Two qubits with ZZ coupling, and one mode with transverse coupling

With Pauli matrices X, Y, Z and an untruncated oscillator a, in units of a's quantum,
H = 1.5(Z₁ + Z₂) + Z₁Z₂ + a†a + 0.5(X₁ + X₂)(a + a†).
Bound the ground energy E from below, by sums of squares and by constraints on the ground state's moments.

Bounds are rounded outwards (lower ones down, upper ones up). Gaps and percentages come from the printed numbers, unless stated otherwise.

H is real and commutes with Z₁Z₂(−1)^(a†a) and the relabelling (2 → 1, 1 → 2). A Ritz state with up to 10 quanta gives E ≤ −2.32649142, which is S ≈ 0.326 below the uncoupled level at −2.000. Dropping the square A†A with A = 0.5(X₁ + X₂) + a leaves −0.5 + 1.5(Z₁ + Z₂) − 0.5X₁X₂ + Z₁Z₂, so E ≥ −2.5414, a gap of 0.66 S.

Any other squares A†A may be dropped too, if what remains acts on the qubits alone. Letting A combine a, a† and qubit operators of the same symmetry gives −2.3506, closing 89% of that gap. Further terms in A, the best pair first, with the runners-up in brackets:
X₁X₂a and X₁X₂a†: −2.3294, 99% closed (in their place, the pair with Z₁Z₂a would reach about −2.3333 and that with Y₁Y₂a −2.3358).
Y₁Y₂a and Y₁Y₂a†: −2.3280, 99% closed (in their place, the pair with Z₁Z₂a would reach about −2.3280 and that with (Z₁a + Z₂a) −2.3294).
(Z₁a + Z₂a) and (Z₁a† + Z₂a†): −2.32662, 99.9% closed (in their place, the pair with (i(X₁Y₂a + Y₁X₂a)) would reach about −2.32662 and that with Z₁Z₂a −2.32798).

Pruned and rounded, such a certificate is H = R + Σ Qᵢⱼvᵢ†vⱼ, with Q positive semidefinite and given by its lower triangle:
v = (X₁ + X₂, i(Y₁ + Y₂), X₁Z₂ + Z₁X₂, i(Y₁Z₂ + Z₁Y₂), a, a†, X₁X₂a, X₁X₂a†),
Q = [0.395; −0.238, 0.235; 0.238, −0.152, 0.235; −0.167, 0.137, −0.137, 0.099; 0.208, −0.084, 0.006, −0.028, 0.429; 0.042, −0.084, −0.006, −0.028, 0, 0.071; 0.208, −0.006, 0.084, −0.028, 0.053, 0, 0.429; 0.042, 0.006, 0.084, −0.028, 0, −0.053, 0, 0.071].
Expanding reproduces H's terms with oscillators, here up to adjoints and relabelling:
X₁a: 0.208 + 0.042 + 0.208 + 0.042 = 0.5
a†a: 0.429 + 0.071 + 0.429 + 0.071 = 1
iY₁a: 0.084 − 0.084 + 0.084 − 0.084 = 0
X₁Z₂a: 0.006 − 0.006 + 0.006 − 0.006 = 0
iY₁Z₂a: 0.028 − 0.028 + 0.028 − 0.028 = 0
X₁X₂a†a: 2·0.053 − 2·0.053 = 0
What remains is R = −2.07 − 0.274X₁X₂ − 0.272Y₁Y₂ − 0.276Z₁Z₂, whose lowest eigenvalue gives E ≥ −2.348. This short version closes 90% of the first gap.

Allowing every A that is linear in the oscillator is the same as minimizing ⟨H⟩ over moments of degree 2 with all ⟨A†A⟩ ≥ 0, and gives −2.32662. An eigenstate also has ⟨[H, O]⟩ = 0, which that optimum violates. Of the most violated cases, these four gain most, with shares from unrounded bounds:
[H, X₁X₂a²] = −X₁a − X₂a − 2X₁X₂a² + 3i(X₁Y₂a² + Y₁X₂a²) has the mean 0.0089. Imposed alone, it closes 3.2% of what is left.
[H, X₁a] = −0.5 − 0.5X₁X₂ − X₁a + 3iY₁a + 2iY₁Z₂a has the mean 0.0013. Imposed alone, it closes under 1% of what is left.
[H, iY₁Z₂a] = 0.5(Y₁Y₂ − Z₁Z₂) + 2X₁a + 3X₁Z₂a − iY₁Z₂a + Y₁Y₂a² + Y₁Y₂a†a − Z₁Z₂a² − Z₁Z₂a†a has the mean 0.0013. Imposed alone, it closes under 1% of what is left.
[H, X₁Z₂a] = −0.5Z₂ − 0.5iX₁Y₂ + 2iY₁a − X₁Z₂a + 3iY₁Z₂a − i(X₁Y₂a² + X₁Y₂a†a) has the mean −3.6e-4. Imposed alone, it closes under 1% of what is left.
A ground state has ⟨O†[H, O]⟩ ≥ 0 as well, since O cannot lower its energy. One case limits the fourth moment:
O = a²: ⟨X₁a†²a + X₂a†²a + 2a†²a²⟩ ≤ 0.

In the table O runs over the products whose commutator fits the degree, and ⟨Oᵢ†[H, Oⱼ]⟩ is a positive matrix.
constraints | moments | lower bound | gap/S | time
degree 2: squares | 19 | −2.32662 | 3.9e-4 | 10 ms
and [H, O] | 19 | −2.326562 | 2.2e-4 | 20 ms
and O†[H, O] | 19 | −2.326562 | 2.2e-4 | 50 ms
degree 4: squares alone | 44 | −2.32662 | 3.9e-4 | 40 ms
and O†[H, O] for O = a² | 44 | −2.326512 | 6.3e-5 | 30 ms
and [H, O] | 44 | −2.3265008 | 2.9e-5 | 30 ms
and O†[H, O] | 44 | −2.32649163* | 6.4e-7 | 0.1 s
*Proved, but the solver was too inaccurate to tell whether these constraints give more.
Squares of degree 4 alone gain nothing, as their quartic terms cannot cancel. The solver's residuals are bounded with the ground state's ‖aᵏψ‖ ≤ 1, which follows from taking those powers for O. Maximizing ⟨H⟩ under the last row's constraints gives E ≤ −2.3264912 with no trial state.

With ⟨H⟩ held below the Ritz bound, the sixth row encloses these moments of the equal mixture of ground states:
moment | first row's optimum (uncertified) | proved
⟨Z₁⟩ | −0.813 | [−0.8138, −0.8136]
⟨Z₁Z₂⟩ | 0.652 | [0.6524, 0.6527]
⟨X₁a⟩ | −0.426 | [−0.4252, −0.4250]
⟨a²⟩ | 0.426 | [0.4250, 0.4252]
⟨a†a⟩ | 0.313 | [0.3121, 0.3122]